Enclosing the natural occupation numbers of guanine

Guanine, C₅H₅N₅O, has the SMILES Nc1nc2[nH]cnc2c(=O)[nH]1, whose order numbers its heavy atoms. It is held planar, with these (y, z) in Å: N1 (0.54, 2.85), C2 (0.20, 1.53), N3 (1.15, 0.62), C4 (0.65, −0.64), N5 (1.40, −1.80), C6 (0.50, −2.85), N7 (−0.75, −2.46), C8 (−0.68, −1.08), C9 (−1.72, −0.09), O10 (−2.94, −0.20), N11 (−1.14, 1.23), H on N1 (1.52, 3.07), H on N1 (−0.14, 3.59). The other hydrogens lie on the outer bisectors, with N–H = 1.01 Å and C–H = 1.09 Å. Ĥ is the Coulomb Hamiltonian of 8 of its 14 valence π electrons (70 electrons in all are frozen) in 8 orbitals: π₄² π₅² π₆² π₇² of Hartree–Fock (RHF) in 6-31G, and the 4 virtual π combinations closest to the STO-3G space. Its rounded integrals define a finite-basis problem, not the continuum one. Energies are in mEh, with totals counted from E(RHF) = −539.133 Eh. The Fock levels are π₄ −452 (44% on N1), π₅ −432 (44% on N11), π₆ −410 (41% on N5), π₇ −300 (24% on C8), π₈ 185 (28% on C4), π₉ 205 (26% on C9), π₁₀ 280 (31% on C6) and π₁₁ 406 (27% on C8). Percentages are uncertified weights of orbitals on atoms and, below, of vectors in excitations i → a of the RHF determinant (only the largest are listed).

ψ is the lowest of 1764 ¹A′ states (in Cs), and n₁ ≥ … ≥ n₈ are the eigenvalues of its spin-summed one-electron density matrix. Given sharp floors L under its energy and β under the next level, bound them from the energies E and occupations of trial states φ: configuration interaction truncated by excitation rank. Bounds are rounded outwards. Widths are taken from the printed bounds; other table entries, intermediate steps and diagnostics use unrounded values.

As an exception, sums of occupations come from their rounded bounds. The margin (±) from Weyl's inequality is rounded up.

The second ¹A′ level (76% π₇ → π₈), rounded down, is β = 214. A verified Cholesky factorization of Ĥ − β plus a rank-one term proves that only ψ lies below it (this step needs the whole matrix, and is not timed below). A converged Temple bound gives L ≈ −51.042. By Eckart, the angle between φ and ψ has sin²θ ≤ (E − L)/(β − L). Half of any orbital's occupation is a probability, sin²α, and no measurement separates two states by more than their angle, so α moves by at most θ. By min–max this holds for each n_k.

CISD lies 2.3086 above L, so θ ≤ arcsin √(2.3086/265.042) ≈ 0.09347. Its n₅ = 0.0418 has α = 0.1451, so ψ's lies between 2 sin²(0.1451 − θ) and 2 sin²(0.1451 + θ), in [0.005, 0.112]. Its n₄ = 1.9513 has α = 1.4142, so ψ's lies between 2 sin²(1.4142 − θ) and 2 sin²(1.4142 + θ), in [1.877, 1.993]. Weyl's inequality with the trace distance gives only n₅ = 0.0418 ± 0.187, which does not even prove it positive. The last column divides by the uncertified true n₅ = 0.0464.
φ | dimension | ms to find φ | E − L | θ ≤ | true θ (uncertified) | n₄ of φ | of ψ | n₅ of φ | of ψ | width/n₅
RHF | 1 | <0.1 | 51.0 | 0.455 | 0.24 | 2 | [1.614, 2] | 0 | [0, 0.386] | 8.3
CISD | 153 | 2 | 2.31 | 0.0935 | 0.042 | 1.9513 | [1.877, 1.993] | 0.0418 | [0.005, 0.112] | 2.3
CISDT | 569 | 24 | 1.73 | 0.0809 | 0.034 | 1.9501 | [1.887, 1.988] | 0.0423 | [0.008, 0.102] | 2.0
CISDTQ | 1195 | 210 | 0.0383 | 0.0121 | 0.0042 | 1.9456 | [1.937, 1.954] | 0.0463 | [0.039, 0.054] | 0.32
CISDTQ5 | 1611 | 550 | 0.0175 | 0.00812 | 0.0027 | 1.9455 | [1.940, 1.951] | 0.0463 | [0.0415, 0.0514] | 0.21
CISDTQ56 | 1747 | 730 | 0.000118 | 0.000668 | 0.00019 | 1.9454 | [1.94501, 1.94589] | 0.0464 | [0.04598, 0.04680] | 0.018

With CISDTQ56's θ ≤ 0.000668:
occupation | φ's natural orbital | in φ | α | in ψ
n₁ | 59% π₄ | 1.98793 | 1.49304 | [1.98772, 1.98814]
n₂ | 49% π₆ | 1.97813 | 1.46603 | [1.97784, 1.97841]
n₃ | 43% π₆ | 1.96962 | 1.44723 | [1.96929, 1.96995]
n₄ | 82% π₇ | 1.94545 | 1.40488 | [1.94501, 1.94589]
n₅ | 52% π₁₀ | 0.04639 | 0.15289 | [0.04598, 0.04680]
n₆ | 77% π₈ | 0.03182 | 0.12647 | [0.03148, 0.03216]
n₇ | 50% π₉ | 0.02621 | 0.11473 | [0.02590, 0.02652]
n₈ | 84% π₁₁ | 0.01446 | 0.08513 | [0.01423, 0.01469]

The weak occupations, from n₅ on, add up to [0.1175, 0.1202], while 8 less the others gives [0.1176, 0.1202]. Between 0.02 and 1.98, a common rule for choosing active orbitals, lie n₂ to n₇, and provably no others. Lowering L by 0.1 would widen n₅ to [0.035, 0.059], by 1 to [0.016, 0.091] and by 10 to [0, 0.229].